A donor with 17 nuclei, in a field

An electron spin 1/2 has H = 90 Sᶻ + Σ A S·I (model values, MHz) with 1 × ³¹P (I = 1/2, A = 20), 4 × ²⁹Si (I = 1/2, A = 12) and 12 × ²⁹Si (I = 1/2, A = 10). Bound the lowest energy E at M = Sᶻ + Σ Iᶻ = −5, 0 and 6.

Bounds are rounded outwards (lower ones down, upper ones up), and the pieces' minima and the coefficients in Hψ/ψ are rounded down. Gains and percentages come from the printed bounds.

A star of bonds has no sign problem, so by Perron–Frobenius each group's total spin K is maximal in the lowest state, K = (1/2, 2, 6). Give each a piece A S·K + βSᶻ − μm, with m = Sᶻ + Kᶻ. These sum to H − μM if Σβ = 90 + 2μ, and then E ≥ μM + the sum of their minima. Their lower Breit–Rabi levels are −A/4 − μm − ½√(A²(K+½)² + 2Aβm + β²), or AK/2 ± β/2 − μm in the stretched states m = ±(K+½). With μ = 0, β = (41, 32, 17) gives E ≥ −27.809 − 30.731 − 42.450 = −100.99 at every M.

Barta's bound is E ≥ min Hψ/ψ for any ψ > 0, with the off-diagonal elements made negative. View a group as 2K qubits with n up, and take ψ = Π zⁿ. To the diagonal energy, flip-flops add −Σ|A|z(2K − n)/2 with the electron up, and −Σ|A|n/(2z) with it down.

M = −5. The basis state Sᶻ = −1/2, Kᶻ = (1/2, 1, −6) gives E ≤ −(90 + 20×1/2 + 12×1 − 10×6)/2 = −26. With μ = −5 the minima are:
  A = 20, β = 5, at m = 0: −5 − ½√(20² + 5²) ≥ −15.308
  A = 12, β = 23, at m = −3/2: −3 − 7.5 − ½√(30² − 828 + 23²) ≥ −22.758
  A = 10, β = 52, at m = −9/2: −2.5 − 22.5 − ½√(65² − 4680 + 52²) ≥ −48.712
So E ≥ −15.308 − 22.758 − 48.712 + 25 = −61.778. With z = (1.5, 0.89, 0.65), Hψ/ψ is at least:
  electron up, Σn = 3: −77.36 + 25n₁ + 11.34n₂ + 8.25n₃, least at (0, 0, 3): −52.61
  electron down, Σn = 4: 2 − 16.667n₁ − 12.742n₂ − 12.693n₃, least at (1, 3, 0): −52.893
So E ≥ −52.893 by Barta. Diagonalizing 16 states certifies [−48.5836, −48.5835], with ⟨Kᶻ⟩ ≈ (−0.03, −0.98, −3.78).

M = 0. The basis state Sᶻ = −1/2, Kᶻ = (1/2, 2, −2) gives E ≤ −(90 + 20×1/2 + 12×2 − 10×2)/2 = −52. With μ = −3.3 the minima are:
  A = 20, β = 14, at m = 0: −5 − ½√(20² + 14²) ≥ −17.207
  A = 12, β = 19.4, at m = −1/2: −3 − 1.65 − ½√(30² − 232.8 + 19.4²) ≥ −20.803
  A = 10, β = 50, at m = −1/2: −2.5 − 1.65 − ½√(65² − 500 + 50²) ≥ −43.600
So E ≥ −17.207 − 20.803 − 43.600 = −81.61. With z = (2.14, 2.14, 2.14), Hψ/ψ is at least:
  electron up, Σn = 8: −203.16 + 31.4n₁ + 18.84n₂ + 15.7n₃, least at (0, 0, 8): −77.56
  electron down, Σn = 9: 2 − 14.673n₁ − 8.804n₂ − 7.337n₃, least at (1, 4, 4): −77.237
So E ≥ −77.56 by Barta. Diagonalizing 20 states certifies [−70.5334, −70.5333], with ⟨Kᶻ⟩ ≈ (0.24, 0.32, −0.21).

M = 6. The basis state Sᶻ = −1/2, Kᶻ = (1/2, 2, 4) gives E ≤ −(90 + 20×1/2 + 12×2 + 10×4)/2 = −82. With μ = −2 the minima are:
  A = 20, β = 31, at m = 0: −5 − ½√(20² + 31²) ≥ −23.446
  A = 12, β = 18, at m = 3/2: −3 + 3 − ½√(30² + 648 + 18²) ≥ −21.634
  A = 10, β = 37, at m = 9/2: −2.5 + 9 − ½√(65² + 3330 + 37²) ≥ −40.734
So E ≥ −23.446 − 21.634 − 40.734 − 12 = −97.814. With z = (5.1, 9.17, 11.2), Hψ/ψ is at least:
  electron up, Σn = 14: −945.08 + 61n₁ + 61.02n₂ + 61n₃, least at (1, 1, 12): −91.06
  electron down, Σn = 15: 2 − 11.961n₁ − 6.655n₂ − 5.447n₃, least at (1, 4, 10): −91.051
So E ≥ −91.06 by Barta. Diagonalizing 12 states certifies [−89.5726, −89.5725], with ⟨Kᶻ⟩ ≈ (0.44, 1.61, 4.40).

Each bound's distance from the upper end of E's enclosure, relative to that end's gain below the basis state. The last two bounds optimize a log ψ that is quadratic in the n's:
M | gain | pieces | Barta | quadratic, lower | quadratic, upper
−5 | 22.5835 | 58% | 19% | −48.616 (0.14%) | −48.5834 (<0.01%)
0 | 18.5333 | 60% | 38% | −70.66 (0.68%) | −70.5330 (<0.01%)
6 | 7.5725 | 109% | 20% | −89.620 (0.63%) | −89.5722 (<0.01%)